The one-dimensional exponential model of [He–H–H–He]³⁺

Three electrons on a continuous line repel by w(r) = exp(−r/3), in atomic units. Fixed nuclei of charges 2, 1, 1 and 2 at x = −4.5, −2.5, 0.5 and 4.5 attract each with v(x) = −2 exp(−|x + 4.5|/3) − exp(−|x + 2.5|/3) − exp(−|x − 0.5|/3) − 2 exp(−|x − 4.5|/3). E is the lowest doublet, and E′ the lowest quartet. Nuclear repulsion is not included.

Bounds, including those on v, orbital energies and Onsager's cost, are rounded outwards (lower ones down, upper ones up). Gaps and the percentage recovered come from the printed numbers.

Cutting the line at ±11 with Neumann conditions can only lower E, and v ≥ −0.321 outside. With one, two or three electrons out there, their repulsion dropped and the rest bounded as below, the energy is at least −4.310 − 0.321 = −4.631, −2.412 − 2 × 0.321 = −3.054 or −3 × 0.321 = −0.963. So a lower bound for |x| < 11 holds on the whole line, up to −4.631.

At the nuclei, v(−4.5) = −2 − exp(−2/3) − exp(−5/3) − 2 exp(−3) = −2.802, v(−2.5) = −2 exp(−2/3) − 1 − exp(−1) − 2 exp(−7/3) = −2.589, v(0.5) = −2 exp(−5/3) − exp(−1) − 1 − 2 exp(−4/3) = −2.273 and v(4.5) = −2 exp(−3) − exp(−7/3) − exp(−4/3) − 2 = −2.460. Inside the cuts, orbitals 1 to 5 have energies of at least −2.412, −2.072, −1.973, −1.794, −1.481. Dropping w gives E ≥ −2 × 2.412 − 2.072 = −6.896.

Onsager: w is positive definite, so the three electrons with countercharges 0.8, 0.7, 0.4 and 0.7 at −4.5, −2.5, 0.5 and 4.5 have energy ≥ 0, self-terms included. In place of their repulsion, v becomes −1.2 exp(−|x + 4.5|/3) − 0.3 exp(−|x + 2.5|/3) − 0.6 exp(−|x − 0.5|/3) − 1.3 exp(−|x − 4.5|/3), at a cost of ½(3 + 0.8² + 0.7² + 0.4² + 0.7²)w(0) + 0.56w(2) + 0.28w(3) + 0.28w(4) + 0.32w(5) + 0.49w(7) + 0.56w(9) ≤ 2.991. The new levels inside the cuts give E ≥ −2 × 1.224 − 1.190 − 2.991 = −6.629, recovering 29% of w's effect (about 0.931).

A preliminary trial state gives E ≤ −5.96. Bazley's inequality w ≥ P[P(w + c)⁻¹P]⁻¹P − c holds for any projection P and shift c > 0. If P keeps the orbital products with energy under the cutoff −5.96 + 3c, all others stay at or above −5.96, and a finite matrix gives the bound. Projected singly, the pairs in the orbitals (1,1,2), even or odd under exchange, would trade means for harmonic means:
pair | number | ⟨w⟩ | 1/⟨1/(w + 0.1)⟩ − 0.1
(1,1) even | 1 | 0.689 | 0.632
(1,2) odd | 1.5 | 0.400 − 0.065 ≈ 0.335 | 0.263
(1,2) even | 0.5 | 0.400 + 0.065 ≈ 0.465 | 0.320
First order is about −6.896 + 0.689 + 1.5 × 0.335 + 0.5 × 0.465 ≈ −5.472. The cutoff −5.66 keeps 29 doublets and gives −5.970. The best trial state's main configurations in the first eight orbitals have these uncertified weights.
orbitals | energy | in that matrix's lowest state | in the best trial state
(1,1,3) | −2 × 2.412 − 1.973 = −6.797 | 0.6933 | 0.6834
(1,1,2) | −2 × 2.412 − 2.072 = −6.896 | 0.1896 | 0.1875
(1,1,4) | −2 × 2.412 − 1.794 = −6.618 | 0.0595 | 0.0581
(2,2,3) | −2 × 2.072 − 1.973 = −6.117 | 0.0152 | 0.0172
(1,3,4) | −2.412 − 1.973 − 1.794 = −6.179 | 0.0088 | 0.0088
(1,2,4) | −2.412 − 2.072 − 1.794 = −6.278 | 0.0056 | 0.0063
(1,3,5) | −2.412 − 1.973 − 1.481 = −5.866 | 0.0042 | 0.0061
all others | – | 0.0238 | 0.0326

Rayleigh–Ritz with walls at ±11 gives upper bounds, and gaps are relative to w's effect, 0.931.
c | cutoff | Neumann states | lower | upper | gap | time
0.1 | −5.66 | 29 | −5.970 | −5.959 | 1.2% | 60 ms
0.3 | −5.06 | 70 | −5.9664 | −5.9637 | 0.29% | 70 ms
0.7 | −3.86 | 251 | −5.96525 | −5.96446 | 0.085% | 0.11 s
1.5 | −1.46 | 1117 | −5.96486 | −5.96463 | 0.025% | 1.3 s
So −5.96486 ≤ E ≤ −5.96463. The trial state has ⟨Σw⟩ ≈ 0.787 and largest natural occupations 1.934, 0.999, 0.063, 0.003, with 1.01, 0.87, 0.19 and 0.93 electrons nearest to x = −4.5, −2.5, 0.5 and 4.5.

The same method encloses the other state.
state | bound without w (inside the cuts) | main orbitals and weight | lower | upper | minus E
lowest quartet | −6.457 | (1,2,3), 88% | −5.790067 | −5.790054 | [0.174563, 0.174806]

Moving the four nuclei gives:
spacings | nuclear repulsion | that plus E | E′ − E
1, 2, 3 | 4.3371 | [−2.92247, −2.92212] | [0.36825, 0.36864]
1.5, 2.5, 3.5 | 3.3967 | [−3.14174, −3.14119] | [0.24711, 0.24770]
2, 3, 4 | 2.692751 | [−3.27211, −3.27187] | [0.174563, 0.174806]
2.5, 3.5, 4.5 | 2.1573 | [−3.35419, −3.35382] | [0.12747, 0.12787]
3.5, 4.5, 5.5 | 1.4204 | [−3.44660, −3.44612] | [0.07107, 0.07158]
The total falls at each step outwards.